Sums of squares for a spin-½ chain with XIZ, ZIX, XZ, ZX and X terms

Each site n ∈ ℤ has a spin ½, with Pauli matrices Xₙ, Yₙ, Zₙ, and

H = Σₙ [XₙZₙ₊₂ + ZₙXₙ₊₂ + 0.5 (XₙZₙ₊₁ + ZₙXₙ₊₁) − Xₙ].

Bound the ground-state energy per site, e, by writing H as a constant plus squares.

Bounds are rounded outwards (lower ones down, upper ones up). Gaps come from the printed numbers, unless stated otherwise.

Term by term, e ≥ −4. Anticommuting terms do better, with a term shared among its translates where that helps: (X₁Z₃ − X₃)² = 2, (Z₁X₃ + 0.25X₁Z₂ + 0.25X₂Z₃)² = 1.125 and (0.25Z₁X₂ + 0.25Z₂X₃)² = 0.125, so e ≥ −√2 − √1.125 − √0.125 ≥ −2.829.

A square A†A has a nonnegative mean, and a Pauli string's lies in [−1, 1]. Write ≃ for equality once summed over translates.
A = 9 − 2iY₁ − 4X₂ + Z₂ + 3Z₁X₂ + 6Z₂X₄ has A†A = 147 − 24Z₁ − 72X₂ + 18Z₂ + 12X₄ − 12X₁X₂ + 54Z₁X₂ + 108Z₂X₄ ≃ 147 − 60X₁ − 6Z₁ − 12X₁X₂ + 54Z₁X₂ + 108Z₁X₃.
B = 9 − 4X₃ + 2Z₃ + 3X₂Z₃ + 2X₁Z₃ + 4X₃Z₅ has B†B = 130 + 8X₁ + 12X₂ − 72X₃ + 36Z₃ − 32Z₅ + 12X₁X₂ + 54X₂Z₃ + 36X₁Z₃ + 72X₃Z₅ ≃ 130 − 52X₁ + 4Z₁ + 12X₁X₂ + 54X₁Z₂ + 108X₁Z₃.
The summand of H is then ≃ 0.0086 A†A + 0.0093 B†B − 2.4732 − 0.0004 X₁ + 0.0144 Z₁ − 0.0084 X₁X₂ − 0.0022 X₁Z₂ + 0.0356 Z₁X₂ − 0.0044 X₁Z₃ + 0.0712 Z₁X₃, so e ≥ −2.6098, after subtracting the sizes of the leftover strings.

A better choice:
C = 2 − Z₃ − X₂Z₃ − Z₃X₄ + 4X₁Z₃ + 3Y₁Y₃ + 2Z₁X₃ has C†C = 36 − 8X₁ + 2X₂ − 4Z₃ + 2X₄ − 8X₁X₂ − 4X₂Z₃ − 4Z₃X₄ + 28X₁Z₃ + 28Y₁Y₃ + 32Z₁X₃ + 2X₂X₄ − 8X₁X₄ ≃ 36 − 4X₁ − 4Z₁ − 8X₁X₂ − 4X₁Z₂ − 4Z₁X₂ + 2X₁X₃ + 28X₁Z₃ + 28Y₁Y₃ + 32Z₁X₃ − 8X₁X₄.
D = 9 − 5X₃ + 2Z₃ + 2X₂Z₃ + 2Z₃X₄ − 2Y₁Y₃ + 3X₃Z₅ + Z₃X₅ has D†D = 132 + 8X₂ − 90X₃ + 36Z₃ + 8X₄ + 4X₅ − 30Z₅ + 36X₂Z₃ + 36Z₃X₄ + 4X₄X₅ − 36Y₁Y₃ + 8X₂X₄ + 54X₃Z₅ + 6Y₃Y₅ + 18Z₃X₅ + 4X₂X₅ ≃ 132 − 70X₁ + 6Z₁ + 4X₁X₂ + 36X₁Z₂ + 36Z₁X₂ + 8X₁X₃ + 54X₁Z₃ − 30Y₁Y₃ + 18Z₁X₃ + 4X₁X₄.
E = 10 − 4iY₁ − 2X₃ + Z₃ + 2X₂Z₃ + 2Z₃X₄ + 3Y₁Y₃ + 9Z₁X₃ + 3Z₃X₅ has E†E = 228 − 36Z₁ + 4X₂ − 40X₃ + 20Z₃ + 4X₄ + 6X₅ + 40X₂Z₃ + 40Z₃X₄ + 12X₄X₅ − 72X₁X₃ + 54X₁Z₃ + 60Y₁Y₃ + 180Z₁X₃ + 8X₂X₄ + 60Z₃X₅ + 12X₂X₅ ≃ 228 − 26X₁ − 16Z₁ + 12X₁X₂ + 40X₁Z₂ + 40Z₁X₂ − 64X₁X₃ + 54X₁Z₃ + 60Y₁Y₃ + 240Z₁X₃ + 12X₁X₄.
The summand of H is then ≃ 0.0083 C†C + 0.0121 D†D + 0.00216 E†E − 2.38848 − 0.06364 X₁ − 0.00484 Z₁ − 0.00792 X₁X₂ + 0.0112 X₁Z₂ + 0.0112 Z₁X₂ + 0.02484 X₁X₃ − 0.00244 X₁Z₃ + 0.001 Y₁Y₃ − 0.0018 Z₁X₃ − 0.00792 X₁X₄, so e ≥ −2.52528, after subtracting the sizes of the leftover strings.

Matrix-product states of bond dimension χ give e ≤ −2.301 (χ = 2), −2.3454 (χ = 4) and −2.34551 (χ = 8 to 32). From its unrounded means, the best has ⟨C†C⟩ = 2.8, ⟨D†D⟩ = 4.43 and ⟨E†E⟩ = 7.0. With their weights these contribute 0.023 + 0.054 + 0.015 = 0.092 to its excess of about 0.180 over −2.52528, and the leftover strings the rest. The best product state found has −2.24437, which puts the correlation energy at about 0.10114. Gaps to −2.34551 below are fractions of that.

A semidefinite program finds the best squares built from all strings, of limited length, in a window of sites, with leftover terms of H bounded by their size:

most factors | most sites spanned | window | strings | e ≥ | gap | time
1 | 1 | 4 | 13 | −2.747 | 397% | 0.01 s
1 | 1 | 12 | 37 | −2.707 | 357% | 0.02 s
2 | 2 | 4 | 40 | −2.525 | 177% | 0.02 s
2 | 2 | 10 | 112 | −2.423 | 77% | 0.3 s
2 | 3 | 6 | 100 | −2.359 | 13% | 0.2 s
3 | 3 | 4 | 112 | −2.525 | 177% | 0.1 s
3 | 3 | 6 | 208 | −2.359 | 13% | 2 s
2 | 3 | 10 | 184 | −2.34645 | 0.93% | 2 s

So −2.34645 ≤ e ≤ −2.34551. The lower bound comes from the row (2, 3, 10), by a separate certificate that is not printed. The row (2, 3, 6) falls from −2.359 to −2.360 when the squares may not use Zₙ anywhere. Dropping Yₙ, Xₙ, the identity, ZₙZₙ₊₂, XₙYₙ₊₂, YₙXₙ₊₂ or ZₙXₙ₊₂ alone widens its unrounded gap by under 2%. Other strings, which it uses no more than these, were not tested.

uncertified mean | best row's optimum | trial state
XₙZₙ₊₂ | −0.561 | −0.560
ZₙXₙ₊₂ | −0.561 | −0.560
XₙZₙ₊₁ | −0.482 | −0.482
ZₙXₙ₊₁ | −0.482 | −0.482
Xₙ | 0.742 | 0.744
Zₙ | −0.612 | −0.613
XₙXₙ₊₁ | 0.533 | 0.534
XₙXₙ₊₂ | 0.495 | 0.498
YₙYₙ₊₂ | 0.174 | 0.172